The saturation field of a spin-½ Heisenberg strip with three sites, one square and four hexagons per cell

Each cell n ∈ ℤ has spins aₙ, bₙ and cₙ of length ½ (ħ = 1), and

H = H₀ − h Sᶻ_total, with H₀ = Σₙ [aₙ·bₙ + bₙ·cₙ₊₁ + 0.5 (aₙ·cₙ + bₙ·bₙ₊₁) + cₙ·aₙ₊₂].

Bracket h_sat, the least h at which the polarized state is a ground state.

Upper bounds are rounded up, after adding a tiny safety margin.

The polarized state has ⟨H₀⟩ = 3 × 1/4 + 2 × 0.5 × 1/4 = 1 per cell. A magnon (one spin lowered by a step) of momentum k costs an eigenvalue of h + T, where the Hermitian matrix T has

T_aa = −1.25, T_bb = −1.5 + 0.5 cos k, T_cc = −1.25, T_ab = 0.5, T_ac = 0.25 + 0.5 e^(−2ik), T_bc = 0.5 e^(ik).

With u = cos k, det(h + T) = h³ + 0.5uh² − 4h² − 0.5u²h − 1.25uh + 4.75h + 0.75u³ + 0.75u² + 0.125u − 1.625. This is h(h − 2)(h − 1.5) at k = 0 and (h − 0.5)(h² − 4h + 3.5) at k = π. Over all k, the largest root in h occurs at k = π. Below it a magnon lowers the energy, so h_sat ≥ h₁ = (4 + √2)/2 ≈ 2.707107.

For each spin let ν = ½ − Sᶻ and β = S⁺. Then, summing the quadratic form over sites, H = const + β†(h + T)β + V, with

V = Σₙ [ν(aₙ)ν(bₙ) + ν(bₙ)ν(cₙ₊₁) + 0.5 [ν(aₙ)ν(cₙ) + ν(bₙ)ν(bₙ₊₁)] + ν(cₙ)ν(aₙ₊₂)].

Every part is nonnegative at h₁, so h_sat = h₁ exactly.

For comparison, H is the sum of the translates of

K = a₂·b₂ + b₁·c₂ + (1/2) (a₂·c₂ + b₁·b₂) + c₁·a₃ − h[(1/2) (aᶻ₂ + aᶻ₃ + bᶻ₁ + bᶻ₂ + cᶻ₁ + cᶻ₂)],

whose polarized state lies below all its states with 1, 2, 3 and 4 magnons beyond h ≈ 3.00000, 2.500, 2.244 and 1.250 respectively (no larger number needs more than the highest of these), so h_sat ≤ 3.00001. Adding to K the best terms that cancel between translates gives 2.70711.

With coupling g on aₙ·bₙ + bₙ·cₙ₊₁ + cₙ·aₙ₊₂, the cluster b₁…c₃ confirms each h₁ as h_sat to 0.00001:

g | h₁ | reached at
−1 | 0.5421 | k ≈ 0.704π
0.25 | (17 + √17)/16 ≈ 1.3202 | k = π
0.5 | 1.75 | k = π
1.5 | (21 + √73)/8 ≈ 3.6930 | k = π
2 | (13 + √33)/4 ≈ 4.6861 | k = π
3 | (9 + √19)/2 ≈ 6.6794 | k = π